A moment hierarchy for spins 3/2 on a polyhedron of 1 triangle, 6 quadrilaterals and 3 pentagons

All 13 sites have spin s = 3/2. H = Σ J Sᵢ·Sⱼ over 21 bonds:
J = 1 on the path 1–2–…–13, 1–3, 1–10, 2–11, 4–10, 4–11, 5–8, 6–12, 7–13, 9–13
It has 6.7×10⁷ states and 6 site symmetries. Enclose its ground-state energy E₀.

Bounds are rounded outwards (lower ones down, upper ones up). Gaps and percentages come from the printed bounds.

Luttinger–Tisza. As a matrix, J + diag(μ) ⪰ 0 for μ = 1.98 on {1,2,3}, 2.5 on {4,10,11}, 2.47 on {5,9,12}, 2.82 on {6,8,13} and 2.96 on {7}. Then H + ½Σ μSᵢ² is a sum of squares, and E₀ ≥ −½Σ μ s(s+1) = −½(3×1.98×3.75 + 3×2.5×3.75 + 3×2.47×3.75 + 3×2.82×3.75 + 2.96×3.75) ≥ −60.507. With s² instead, unentangled states have ⟨H⟩ ≥ −36.304.

Or split H into solvable pieces and their symmetry images, and add up the minima. S(A) sums the spins on the sites A:
  S₆·S(5,7,12) ≥ −(3/2)×(9/2 + 1) = −8.25; likewise S₈·S(5,7,9) and S₁₃·S(7,9,12)
  0.5 S(1,2,3)² ≥ 0.5×(1/2)×(3/2) = 0.375
  S₄·S(3,5) ≥ −(3/2)×(3 + 1) = −6; likewise S₁₀·S(1,9) and S₁₁·S(2,12)
  0.5 S(4,10,11)² ≥ 0.5×(1/2)×(3/2) = 0.375
Subtract the squares' s(s+1) terms, 3×3.75 = 11.25. So E₀ ≥ −3×8.25 + 0.375 − 3×6 + 0.375 − 11.25 = −53.25. Luttinger–Tisza's optimum would make S₆·S(5,7,12) ≈ −10.5, below its minimum.

From above, couple spins of sizes a and b to c (a ⊗ b → c), step by step. In a coupled state Sᵢ acts as gᵢS(A) (projection theorem), with g = 1 at first. Joining A to B adds the energy K times the product S(A)·S(B), where K = Σ J gᵢgⱼ over the bonds between them:
  Align S(3,11) to 3: g = 1/2.
  Align S(5,7,12) to 9/2: g = 1/3.
  Align S(8,13) to 3: g = 1/2.
  S(5,7,12) with S₆, 9/2 ⊗ 3/2 → 3: product (12 − 24.75 − 3.75)/2 = −8.25, K = 3×1×(1/3) = 1, energy −8.25; g scales by (24.75 − 8.25)/12 = 11/8 and −3/8.
  S(3,11) with S₄, 3 ⊗ 3/2 → 3/2: product (3.75 − 12 − 3.75)/2 = −6, K = 2×1×(1/2) = 1, energy −6; g scales by (12 − 6)/3.75 = 8/5 and −3/5.
  S(5,6,7,12) with S₉, 3 ⊗ 3/2 → 9/2: product (24.75 − 12 − 3.75)/2 = 4.5, K = 0, energy 0; g scales by (12 + 4.5)/24.75 = 2/3 and 1/3.
  S(5,6,7,9,12) with S(8,13), 9/2 ⊗ 3 → 3/2: product (3.75 − 24.75 − 12)/2 = −16.5, K = 4×1×(11/36)×(1/2) + 2×1×(1/3)×(1/2) = 17/18, energy −187/12; g scales by (24.75 − 16.5)/3.75 = 11/5 and −6/5.
  S₁ with S(5…9,12,13), 3/2 ⊗ 3/2 → 3: product (12 − 3.75 − 3.75)/2 = 2.25, K = 0, energy 0; g scales by 1/2 and 1/2.
  S₂ with S(3,4,11), 3/2 ⊗ 3/2 → 1: product (2 − 3.75 − 3.75)/2 = −2.75, K = 2×1×(4/5) = 1.6, energy −4.4; g scales by 1/2 and 1/2.
  S(2,3,4,11) with S₁₀, 1 ⊗ 3/2 → 5/2: product (8.75 − 2 − 3.75)/2 = 1.5, K = 1×(−3/10) + 1×(2/5) = 0.1, energy 0.15; g scales by (2 + 1.5)/8.75 = 2/5 and 3/5.
  S(1,5…9,12,13) with S(2,3,4,10,11), 3 ⊗ 5/2 → 1/2: product (0.75 − 12 − 8.75)/2 = −10, K = 1×(1/5)×(1/2) + 1×(4/25)×(1/2) + 1×(1/2)×(3/5) + 1×(−3/25)×(121/360) + 1×(11/30)×(3/5) + 1×(4/25)×(121/360) = 6421/9000, energy −6421/900.
So E₀ ≤ −8.25 − 6 − 187/12 − 4.4 + 0.15 − 6421/900 = −9274/225, with S = 1/2.

Matrix-product states of spin 1/2 keeping 10, 30, 100 and 300 multiplets (6 s) certify E₀ ≤ −44.338, −44.699, −44.716 and −44.716. From below, minimize ⟨H⟩ over moments that obey ⟨O†O⟩ ≥ 0 for O in a growing span of operators, and two commutator conditions that any ground state meets. Quadratics are Sᵢ·Sⱼ, Sᵢ×Sⱼ and the symmetric traceless tensors SᵢᵃSⱼᵇ (also with i = j). Gaps are relative to the best trial energy, −44.716:
  the identity and the 13 spins, which is Luttinger–Tisza with the best μ (20 moments, <0.1 s): E₀ ≥ −60.379, gap 35%
  + quadratics on the 21 bonds (186 moments, <0.1 s): E₀ ≥ −46.788, gap 4.6%
  + quadratics on 51 pairs within distance 2 (494 moments, 0.3 s): E₀ ≥ −46.459, gap 3.9%
  + quadratics on all 78 pairs (602 moments, 0.7 s): E₀ ≥ −46.091, gap 3.1%
  + ⟨[H, Sᵢ·Sⱼ×Sₖ]⟩ = 0 (602 moments, 0.4 s): E₀ ≥ −46.055, gap 3.0%
  + ⟨[O†, [H, O]]⟩ ≥ 0 (602 moments, 2 s): E₀ ≥ −45.872, gap 2.6%
  + Sᵢ(Sⱼ·Sₖ) and Sᵢ·Sⱼ×Sₖ on connected sites (2796 moments, 10 s): E₀ ≥ −45.289, gap 1.3%
So −3.4838 ≤ E₀/13 ≤ −3.4396. Entanglement gains at least −36.304 + 44.716 = 8.412, and the enclosure's width, 0.573, is 6.8% of that.

The quadratics gain 14.288 in reaching −46.091. That bound falls to −47.310 (9% of the gain lost) without Sᵢ·Sⱼ, falls to −55.136 (63% of the gain lost) without Sᵢ×Sⱼ and falls to −46.140 (under 1% of the gain lost) without the tensors.

Uncertified mean ⟨Sᵢ·Sⱼ⟩ in the last relaxation (trial state in brackets), for 36 of the 78 pairs:
  distance 1: −1.49 (−1.44) on 3 pairs like 1–2, −2.90 (−2.87) on 3 pairs like 1–10, −1.90 (−1.79) on 3 pairs like 4–5, −1.17 (−1.17) on 3 pairs like 4–10, −2.49 (−2.49) on 6 pairs like 5–6, −2.66 (−2.65) on 3 pairs like 6–7
  distance 2: 1.08 (1.05) on 6 pairs like 1–4
  distance 3: −0.42 (−0.33) on 6 pairs like 1–5
  distance 4: 0.23 (0.13) on 3 pairs like 1–6
The pieces' gap of 19% arises as the trial state's unrounded correlations give S₆·S(5,7,12) ≈ −7.63 against −8.25, 0.5 S(1,2,3)² ≈ 1.29 against 0.375, S₄·S(3,5) ≈ −4.7 against −6 and 0.5 S(4,10,11)² ≈ 2.1 against 0.375.

With ⟨H⟩ at most the trial energy, quadratics and commutators certify that in any ground state ⟨Sᵢ·Sⱼ⟩, averaged over the 3 pairs like 4–10, is in [−1.53, −0.6], out of [−3.75, 2.25]. Likewise S(S+1) ≤ 6.4, so the total spin is at most 3/2.